How much charge puts NBe¹⁰⁺'s 2pπ level at −12.5?

An electron in ℝ³ has H = −½Δ − λ(7/r_A + 4/r_B) in atomic units, with A and B fixed 0.2 apart. 2pπ is the lowest level with axial angular momentum 1. We enclose the coupling λ at which its energy is −12.5.

Bounds are rounded outwards (lower ones down, upper ones up), and the denominator ⟨P·WP⟩ is rounded down. Gaps come from the printed bounds.

Put ξ = (r_A+r_B)/0.2, η = (r_B−r_A)/0.2 and ψ = (x+iy)e^(−0.5ξ)P(ξ,η), with AB along z. Times 2r_Ar_B, the equation becomes LP = λWP, with W = 2.2ξ + 0.6η ≥ 1.6 and
LP = −(ξ²−1)(P_ξξ − P_ξ) − 4ξ(P_ξ − 0.5P) − (1−η²)(P_ηη − 0.25P) + 4ηP_η.
L is symmetric for the weight [(ξ²−1)(1−η²)]e^(−ξ), under which ξ and η are independent, with ⟨ξ⟩ = 7/2, ⟨ξ²⟩ = 15, ⟨ξ³⟩ = 155/2, ⟨ξ⁴⟩ = 473, ⟨η²⟩ = 1/5, ⟨η⁴⟩ = 3/35, ⟨η⁶⟩ = 1/21 and ⟨η⁸⟩ = 1/33.

λ is the lowest eigenvalue of this problem, and Temple's bound needs a floor ρ under the second. The values of 1/λ are the eigenvalues of the attraction relative to −½Δ + 12.5. For one charge Z they are (1/5)Z times 1/2 (once), 1/3, 1/4, …, from hydrogen's levels at m = 1. By Weyl's inequality, the sum's second is at most A's second plus B's first. So 1/λ₂ ≤ (7/5)(1/3) + (4/5)(1/2), and ρ = 15/13 will do. Adding the two top ones already gives λ ≥ 10/11.

L acts as
L(1) = 0.25 + 2ξ − 0.25η²,
L(η) = 4.25η + 2ξη − 0.25η³,
L(η²) = −2 + 10.25η² + 2ξη² − 0.25η⁴,
L(ξ) = −1 − 3.75ξ + 3ξ² − 0.25ξη²,
so P = 100 + ξ + 14η + 3η² has LP = 18 + 196.25ξ + 59.5η + 3ξ² + 28ξη + 5.75η² + 5.75ξη² − 3.5η³ − 0.75η⁴ and WP = 220ξ + 60η + 2.2ξ² + 31.4ξη + 8.4η² + 6.6ξη² + 1.8η³.
Then ⟨P·LP⟩/⟨P·WP⟩ ≈ 79652.143/85393.960, the mean, is between 0.93276 and 0.932761, so λ ≤ 0.932761. The residual f = LP − 0.93WP is
18 − 8.35ξ + 3.7η + 0.954ξ² − 1.202ξη − 2.062η² − 0.388ξη² − 5.174η³ − 0.75η⁴.
Averaged over η, f² is about 308.10 − 295.98ξ + 104.75ξ² − 16.080ξ³ + 0.91012ξ⁴, and its exact coefficients give ⟨f²⟩ ≤ 27.8. The variance is at most ⟨f²/W⟩/⟨P·WP⟩, and W ≥ 1.6 puts that under 27.8/(1.6×85393.960) ≤ 0.000204. Temple's bound, mean − variance/(ρ − mean), is λ ≥ 0.93276 − 0.000204/(15/13 − 0.932761) ≥ 0.93183.

Goerisch's device recovers what W ≥ 1.6 wastes: for any polynomial w, ⟨f²/W⟩ ≤ 2⟨fw⟩ − ⟨Ww²⟩ + ⟨(f−Ww)²⟩/1.6. From 17.4 at w = 0, the best w of degrees (0,1) in ξ and η gives 13.6 (λ ≥ 0.932039), (1,2) gives 10.6 (λ ≥ 0.932198), (1,4) gives 10.5 (λ ≥ 0.932203), (2,6) gives 5.99 (λ ≥ 0.932442) and (4,8) gives 4.09 (λ ≥ 0.932543).

At w = 0, dropping any term but the 100 from 100 + ξ + 14η + 3η² leaves [0.910, 0.935] without 14η, [0.9302, 0.9329] without 3η² and [0.9305, 0.9330] without ξ.

Lehmann's method maximizes Temple's bound over all P of given degrees in ξ and η, still with ρ = 15/13. The small w has the same degrees as P, and the large w, which the gap refers to, one more in ξ and two more in η. Each row raises whichever degree turns out to help more.
degrees | λ ≥ (small w) | λ ≥ (large w) | λ ≤ | gap/λ | time
(0,0) | 0.9083 | 0.9266 | 0.9351 | 0.91% | 2 ms
(0,1) | 0.9290 | 0.9314 | 0.9331 | 0.18% | 3 ms
(1,1) | 0.93071 | 0.93210 | 0.93282 | 0.077% | 6 ms
(1,2) | 0.93227 | 0.93250 | 0.93276 | 0.028% | 10 ms
(2,2) | 0.932582 | 0.932650 | 0.932732 | 0.0088% | 60 ms
(3,2) | 0.932669 | 0.932696 | 0.932728 | 0.0034% | 40 ms
(4,2) | 0.932697 | 0.932712 | 0.932727 | 0.0016% | 70 ms
(5,2) | 0.9327081 | 0.9327189 | 0.9327263 | 0.00079% | 80 ms
(5,3) | 0.9327188 | 0.9327215 | 0.9327261 | 0.00049% | 0.4 s

By scaling, charges 7 and 4 at the distance 0.2λ have the energy (−12.5)/λ². By the virial theorem, distance times energy falls as they part, so NBe¹⁰⁺ at 0.2 has 2pπ below (−12.5)/0.932727 ≤ −13.40.